A local average in the Ising antiferromagnet in a field on the kagome lattice with second neighbours

The infinite kagome lattice with second neighbours has sites A, B and C in each cell (x,y). The bonds are A–B, A–B(−1,0), A–B(0,−1), A–B(−1,1), A–C, A–C(−1,0), A–C(0,−1), A–C(1,−1), B–C, B–C(1,0), B–C(0,−1), B–C(1,−1) and their translates, where a bare letter means cell 0. Each site has a spin + or −, and δᵢⱼ is 1 for equal spins and 0 otherwise, while uᵢ is 1 for + and 0 for −. The Boltzmann weight has a factor (3/4)^δᵢⱼ for each bond and (4/3)^uᵢ for each site. Up to a shift of the energy's zero, that is H = −ΣJσᵢσⱼ − hΣσᵢ with βJ = −0.144 and βh = 0.144. Bound ⟨uᵢ⟩ on site C, averaged over the lattice's symmetries, in any periodic Gibbs state.

Bounds are rounded outwards (lower ones down, upper ones up), and the gaps between them come from the printed numbers.

Averaging over lattice symmetries keeps a state Gibbs. In a Gibbs state any finite set of free sites has Boltzmann probabilities given its boundary (the Dobrushin–Lanford–Ruelle equations), but the boundary's distribution is unknown. So any quantity's average lies between its least and greatest conditional mean, and terms that average to zero by symmetry may be added to it first. The tables give these conditional means, with one boundary state for each distinct row of means, and in each ⟨X⟩ is the wanted average.

Let site 0 = A be free, with the boundary 1 = B, 2 = B(−1,0), 3 = B(0,−1), 4 = B(−1,1), 5 = C, 6 = C(−1,0), 7 = C(0,−1), 8 = C(1,−1). Take X = u₀, Y = (u₁ + u₂ + u₃ + u₄ + u₅ + u₆ + u₇ + u₈)/8, V = (δ₀₃ + δ₀₄ + δ₀₆ + δ₀₈)/4 and W = (δ₁₇ + δ₂₅)/2. By symmetry ⟨X⟩ = ⟨Y⟩ and ⟨V⟩ = ⟨W⟩.
boundary | odds +:− | X | Y | V | W | X − (22/45)(X − Y) − (1/28)(V − W) | X − (14/29)(X − Y)
++++++++ | 2187:16384 | 0.118 | 1 | 0.118 | 1 | 0.581 | 0.544
+++++++− | 243:1024 | 0.192 | 7/8 | 0.346 | 1 | 0.549 | 0.522
++++++−+ | 243:1024 | 0.192 | 7/8 | 0.192 | 1/2 | 0.537 | 0.522
++++++−− | 27:64 | 27/91 | 3/4 | 145/364 | 1/2 | 0.522 | 0.516
+++++−+− | 27:64 | 27/91 | 3/4 | 1/2 | 1 | 0.536 | 0.516
+++++−−− | 3:4 | 3/7 | 5/8 | 1/2 | 1/2 | 0.525 | 0.523
++++−+−+ | 27:64 | 27/91 | 3/4 | 27/91 | 0 | 3881/7644 | 0.516
++++−+−− | 3:4 | 3/7 | 5/8 | 13/28 | 0 | 0.508 | 0.523
++++−−−− | 4:3 | 4/7 | 1/2 | 1/2 | 0 | 0.519 | 0.537
+++−+−+− | 3:4 | 3/7 | 5/8 | 15/28 | 1 | 0.541 | 0.523
+++−+−−− | 4:3 | 4/7 | 1/2 | 13/28 | 1/2 | 0.538 | 0.537
+++−−−−− | 64:27 | 64/91 | 3/8 | 145/364 | 0 | 0.529 | 0.54481
++−−+−+− | 4:3 | 4/7 | 1/2 | 3/7 | 1 | 0.557 | 0.537
++−−+−−− | 64:27 | 64/91 | 3/8 | 27/91 | 1/2 | 0.550 | 0.54481
++−−−−−− | 1024:243 | 0.808 | 1/4 | 0.192 | 0 | 0.528 | 0.539
+−++−+++ | 27:64 | 27/91 | 3/4 | 27/91 | 1 | 0.543 | 0.516
+−++−++− | 3:4 | 3/7 | 5/8 | 13/28 | 1 | 0.544 | 0.523
+−++−+−+ | 3:4 | 3/7 | 5/8 | 3/7 | 1/2 | 0.527 | 0.523
+−++−+−− | 4:3 | 4/7 | 1/2 | 15/28 | 1/2 | 0.535 | 0.537
+−++−−+− | 4:3 | 4/7 | 1/2 | 1/2 | 1 | 0.554 | 0.537
+−++−−−− | 64:27 | 64/91 | 3/8 | 1/2 | 1/2 | 0.543 | 0.54481
+−+−−−+− | 64:27 | 64/91 | 3/8 | 145/364 | 1 | 0.564 | 0.54481
+−+−−−−− | 1024:243 | 0.808 | 1/4 | 0.346 | 1/2 | 0.541 | 0.539
+−−−−−+− | 1024:243 | 0.808 | 1/4 | 0.192 | 1 | 0.564 | 0.539
+−−−−−−− | 16384:2187 | 0.882 | 1/8 | 0.118 | 1/2 | 0.526 | 0.517
−−++−+−+ | 4:3 | 4/7 | 1/2 | 4/7 | 1 | 0.552 | 0.537
−−++−+−− | 64:27 | 64/91 | 3/8 | 219/364 | 1 | 0.557 | 0.54481
−−++−−−− | 1024:243 | 0.808 | 1/4 | 1/2 | 1 | 0.553 | 0.539
−−+−−−−− | 16384:2187 | 0.882 | 1/8 | 0.309 | 1 | 0.537 | 0.517
−−−−−−−− | 262144:19683 | 0.930 | 0 | 0.070 | 1 | 0.509 | 0.481
X − (22/45)(X − Y) − (1/28)(V − W) is least at ++++−+−+, so ⟨X⟩ ≥ 3881/7644. X − (14/29)(X − Y) is greatest at +++−−−−−, ++−−+−−− and three other rows, so ⟨X⟩ ≤ 0.5449.

Using every such identity gives a linear program for the boundary states' probabilities. Each row below adds one set of free sites, which replaces any that it contains. Gaps are relative to |⟨uᵢ⟩ − 1/2|, the distance from random states, which is 0.0314 at the last row's midpoint.
region added | unknowns | ⟨uᵢ⟩ ≥ | ⟨uᵢ⟩ ≤ | gap | time
each single site | 76 | 0.524 | 0.538 | 45% | 0.01 s
B(−1,0), A | 1,056 | 0.5297 | 0.5330 | 11% | 1 s
C(0,−1), B(−1,0), A | 720 | 0.5298 | 0.5329 | 9.9% | 0.2 s

In row 1, the range is [0.117, 0.931] from one region and its own symmetries alone, [0.504, 0.545] with identities between single sites and [0.515, 0.544] with those between pairs. The largest shifts, in total variation, that each neighbour alone can cause in a site's distribution sum to as much as 8×1/7 ≈ 1.14, so Dobrushin's criterion does not apply. With the weight (3/4)^(δᵢⱼ) changed to w^(δᵢⱼ), row 1 gives [0.472, 0.548] at w = 2/5, [0.502, 0.537] at w = 3/5, [0.536, 0.543] at w = 5/6 and [0.549, 0.552] at w = 10/11.